3 to 20 fermions held together by springs and Coulomb repulsion

N identical fermions move in the three-dimensional continuum at zero total momentum, with H = Σpᵢ²/2m + Σv(rᵢⱼ) over all pairs and v(r) = r² + 3/r. Units are ħ = m = 1. All have the same spin. Bound the bottom E of the spectrum for N = 3, 6, 7 and 20.

Bounds are rounded outwards (lower ones down, upper ones up), with each boson energy in the summary rounded up. Gaps come from the printed numbers.

Pairs. At zero total momentum H is the sum over pairs of ap² + v with a = 2/N (Hall–Post), so an even pair is above that operator's lowest even level, and an odd pair above its lowest odd one. Here every pair is odd.
Stars. H is also half the sum, over each choice of a central particle, of the others moving independently around it in ap² + v with a = 1/(N − 1) (Lévy-Leblond). They must fill its levels by Pauli's rule. Let Fₙ be the sum of the lowest n states; labels such as 1p count the levels within a partial wave. A spin state with n particles then contributes [(N − n)Fₙ + nFₙ₋₁]/2.
Upper bounds come from determinants of oscillator orbitals, the lowest being exp(−r²/2s), filled in the order x, y, z, xx, xy, xz, yy, …. With Q quanta, their internal kinetic energy is (Q + (3/2)(N − 1))/2s, and their potential energy is a sum of Talmi integrals Iₖ, the means of v in the densities r²ᵏ exp(−r²/2s). As v is convex in r², any tangent α + λr² lies below it, and that solvable problem bounds E from the same side (envelope theory).

N = 3. At a = 2/3 the even and odd levels are at least 5.467 and 6.374. So E ≥ 3 × 6.374 ≥ 19.12. At a = 1/2 the lowest states are at or above 5.244 (1s) and 5.954 (1p ×3), so E ≥ 1.5 F₂ = 1.5 × 11.198 ≥ 16.79. The determinant has Q = 2 and ⟨H⟩ = 2.5/s + 3I₁. At s = 0.532, I₀, I₁, … ≈ 4.878, 4.848, so ⟨H⟩ ≈ 4.699 + 14.544 and E ≤ 19.25. The tangent at r = 1.6 has α ≈ 2.813 and λ ≈ 0.6338, so E ≥ 3α + 5√(6λ) ≥ 18.18.

N = 6. At a = 1/3 the even and odd levels are at least 4.987 and 5.482. So E ≥ 15 × 5.482 ≥ 82.23. At a = 1/5 the lowest states are at or above 4.738 (1s), 5.045 (1p ×3) and 5.551 (1d ×5), so E ≥ 3 F₅ = 3 × 25.424 ≥ 76.27. The determinant has Q = 7 and ⟨H⟩ = 7.25/s + (29/2)I₁ − 5I₂ + (11/2)I₃. At s = 0.409, I₀, I₁, … ≈ 4.970, 4.540, 4.859, 5.392, so ⟨H⟩ ≈ 17.73 + 71.19 and E ≤ 88.92. The tangent at r = 1.5 has α ≈ 3.0000 and λ ≈ 0.55556, so E ≥ 15α + 14.5√(12λ) ≥ 82.43.

N = 7. At a = 2/7 the even and odd levels are at least 4.904 and 5.334. So E ≥ 21 × 5.334 ≥ 112.0. At a = 1/6 the lowest states are at or above 4.665 (1s), 4.922 (1p ×3) and 5.358 (1d ×5), so E ≥ 3.5 F₆ = 3.5 × 30.147 ≥ 105.5. The determinant has Q = 9 and ⟨H⟩ = 9/s + (157/8)I₁ − (31/4)I₂ + (73/8)I₃. At s = 0.386, I₀, I₁, … ≈ 5.0107, 4.4985, 4.7568, 5.2352, so ⟨H⟩ ≈ 23.32 + 99.19 and E ≤ 122.6. The tangent at r = 1.48 has α ≈ 3.041 and λ ≈ 0.5373, so E ≥ 21α + 18√(14λ) ≥ 113.2.

N = 20. At a = 1/10 the even and odd levels are at least 4.494 and 4.651. So E ≥ 190 × 4.651 ≥ 883.6. At a = 1/19 the lowest states are at or above 4.336 (1s), 4.419 (1p ×3), 4.574 (1d ×5), 4.787 (1f ×7) and 5.046 (1g ×9), so E ≥ 10 F₁₉ = 10 × 89.110 ≥ 891.1. The determinant has Q = 45 and ⟨H⟩ = 36.75/s + (5145/32)I₁ − (1455/8)I₂ + (4795/16)I₃ − (1575/8)I₄ + (3465/32)I₅. At s = 0.264, I₀, I₁, … ≈ 5.45064, 4.42576, 4.33261, 4.50566, 4.79704, 5.15294, so ⟨H⟩ ≈ 139.20 + 887.43 and E ≤ 1026.7. The tangent at r = 1.37 has α ≈ 3.285 and λ ≈ 0.4166, so E ≥ 190α + 73.5√(40λ) ≥ 924.1.

Summary. The first bound puts every pair in the even level. The gap is between the best lower bound and the upper one, relative to the trial state's kinetic energy.
N | no Pauli rule | parity | stars | envelope | upper bound | gap
3 | 16.40 | 19.12 | 16.79 | 18.18 | 19.25 | 2.8% (parity)
6 | 74.80 | 82.23 | 76.27 | 82.43 | 88.92 | 37% (envelope)
7 | 102.9 | 112.0 | 105.5 | 113.2 | 122.6 | 40% (envelope)
20 | 853.8 | 883.6 | 891.1 | 924.1 | 1026.7 | 74% (envelope)
Subtracting the energy of a Gaussian state of as many bosons proves that antisymmetry costs at least 19.12 − 17.03 = 2.09 for N = 3, 82.43 − 79.54 = 2.89 for N = 6 and 113.2 − 110.2 = 3.0 for N = 7; for the rest it proves nothing.